Charge transfer with four strictly correlated electrons on 7 sites of a honeycomb lattice

A finite lattice model has four electrons, at most one per site. Along two unit vectors at 60°, the sites are A (0,0), B (1,0), C (3,0), D (1,1), E (2,1), F (0,2), G (2,2):

  A B   C
     D E
    F   G

The Coulomb pair energy 120/r is rounded to w = 120, 69, 60, 45, 40, 35 at squared distances r² = 1, 3, 4, 7, 9, 12. For 0 ≤ x ≤ 0.7 the mean occupations are ρ = A 1 − x, B 1 − x, C 0.4, D 0.6, E 0.3 + x, F 0.6, G 0.1 + x. A plan is a mixture of configurations (lists of occupied sites) with these means, and V(x) is the least mean repulsion of any plan.

The pair energies are
    B  C   D   E   F   G
A 120 40  69  45  60  35
B     60 120  69  69  45
C         69 120  45  69
D            120 120  69
E                 69 120
F                     60

Lower bounds. For a potential u on the sites, let c be the least of repulsion minus summed u over the 35 configurations. Averaging over a plan gives V(x) ≥ c + Σ u_i ρ_i(x), a line of slope u_E + u_G − u_A − u_B. Each u below is optimal at the stated x, and a configuration that attains c is in brackets.
1. At x = 0, u = (95, 175, 20, 184, 58, 100, 0) has c = 478 − 474 = 4 (ABCD) and Σuρ = 465.8 − 212x, so V ≥ 469.8 − 212x.
2. At x = 0.7, u = (0, 58, 109, 169, 220, 85, 109) has c = 458 − 498 = −40 (ADEG) and Σuρ = 330.9 + 271x, so V ≥ 290.9 + 271x.
3. Lines 1 and 2 cross at x ≈ 0.37, where u = (0, 81, 0, 132, 107, 25, 0) has c = 432 − 213 = 219 (ABEF) and Σuρ = 207.3 + 26x, so V ≥ 426.3 + 26x.
4. Lines 1 and 3 cross at x ≈ 0.18, where u = (47, 127, 20, 163, 85, 52, 0) has c = 478 − 357 = 121 (ABCD) and Σuρ = 336.5 − 89x, so V ≥ 457.5 − 89x.
5. Lines 2 and 3 cross at x ≈ 0.55, where u = (0, 84, 59, 194, 169, 84, 59) has c = 483 − 447 = 36 (ADEF) and Σuρ = 331 + 144x, so V ≥ 367 + 144x.
6. Lines 3 and 4 cross at x ≈ 0.27, where u = (30, 111, 4, 162, 85, 51, 0) has c = 543 − 388 = 155 (ABDE) and Σuρ = 295.9 − 56x, so V ≥ 450.9 − 56x.
7. Lines 3 and 5 cross at x ≈ 0.50, where u = (0, 81, 56, 188, 163, 81, 56) has c = 351 − 300 = 51 (ACDG) and Σuρ = 319.3 + 138x, so V ≥ 370.3 + 138x.
8. Lines 2 and 5 cross at x ≈ 0.60, where u = (0, 84, 60, 195, 171, 85, 60) has c = 483 − 451 = 32 (ADEF) and Σuρ = 333.3 + 147x, so V ≥ 365.3 + 147x.

Upper bounds. At both ends, and wherever the highest line changes, a plan attains it:
x = 0: 0.3 ABCD + 0.3 ABEF + 0.2 ABDF + 0.1 ABCF + 0.1 ABDG costs 0.3·478 + 0.3·432 + 0.2·558 + 0.1·394 + 0.1·458 = 469.8.
Lines 1 and 4, x = 12.3/123 = 0.1: 0.4 ABEF + 0.2 ABCD + 0.2 ABDG + 0.1 ACDF + 0.1 BCDF costs 0.4·432 + 0.2·478 + 0.2·458 + 0.1·403 + 0.1·483 = 448.6.
Lines 4 and 6, x = 6.6/33 = 0.2: 0.4 ABEF + 0.2 ACDG + 0.2 BCDF + 0.1 ABDE + 0.1 ABDG costs 0.4·432 + 0.2·351 + 0.2·483 + 0.1·543 + 0.1·458 = 439.7.
Lines 6 and 3, x = 24.6/82 = 0.3: 0.4 ABEF + 0.3 BCDG + 0.2 ADEF + 0.1 ACDG costs 0.4·432 + 0.3·432 + 0.2·483 + 0.1·351 = 434.1.
Lines 3 and 7, x = 56/112 = 0.5: 0.2 ADEF + 0.2 ADEG + 0.2 BCEF + 0.2 BEFG + 0.1 ACDG + 0.1 BCDG costs 0.2·483 + 0.2·458 + 0.2·432 + 0.2·432 + 0.1·351 + 0.1·432 = 439.3.
Lines 7 and 5, x = 3.3/6 = 0.55: 0.35 ADEG + 0.25 BCEF + 0.15 BEFG + 0.1 ADEF + 0.1 CDFG + 0.05 BCDG costs 0.35·458 + 0.25·432 + 0.15·432 + 0.1·483 + 0.1·432 + 0.05·432 = 446.2.
Lines 5 and 8, x = 1.7/3 = 17/30: 0.4 ADEG + 4/15 BCEF + 2/15 BEFG + 2/15 CDFG + 1/30 ADEF + 1/30 BDEF costs 0.4·458 + (4/15)·432 + (2/15)·432 + (2/15)·432 + (1/30)·483 + (1/30)·567 = 448.6.
Lines 8 and 2, x = 74.4/124 = 0.6: 0.4 ADEG + 0.2 BCEF + 0.2 BEFG + 0.1 CDEF + 0.1 CDFG costs 0.4·458 + 0.2·432 + 0.2·432 + 0.1·543 + 0.1·432 = 453.5.
x = 0.7: 0.3 ADEG + 0.3 BEFG + 0.2 CDEF + 0.1 CDEG + 0.1 CEFG costs 0.3·458 + 0.3·432 + 0.2·543 + 0.1·567 + 0.1·483 = 480.6.
Mixing neighbouring plans attains it in between, so V is exact throughout. Its greatest sag below its end-to-end chord is 40.33, and relative to that the largest gap was 111% with 2 lines, 25% with 3, 15% with 4, 5.8% with 5, 0.71% with 6 and 0.24% with 7.

At a kink two potentials are optimal, so their difference stops a combination of counts n from fluctuating:
x | slope | in every optimal plan
0.1 | −212 → −89 | 25n(E) + 16n(CG) + 9n(D) = 25, and also n(DE) = 1
0.2 | −89 → −56 | 16n(EG) + 15n(DF) − n(A) = 30, and also n(ABC) = 2
0.3 | −56 → 26 | 26n(E) + 15n(G) + 13n(C) + 2n(F) = 28, and also n(CE) = 1
0.5 | 26 → 138 | n(AB) = 1
0.55 | 138 → 144 | n(DE) − n(A) = 1
17/30 | 144 → 147 | n(E) − n(AB) = 0
0.6 | 147 → 271 | 75n(BD) + 49n(AF) = 124
For any bias b between 147 and 271, V(x) − bx is least at x = 0.6.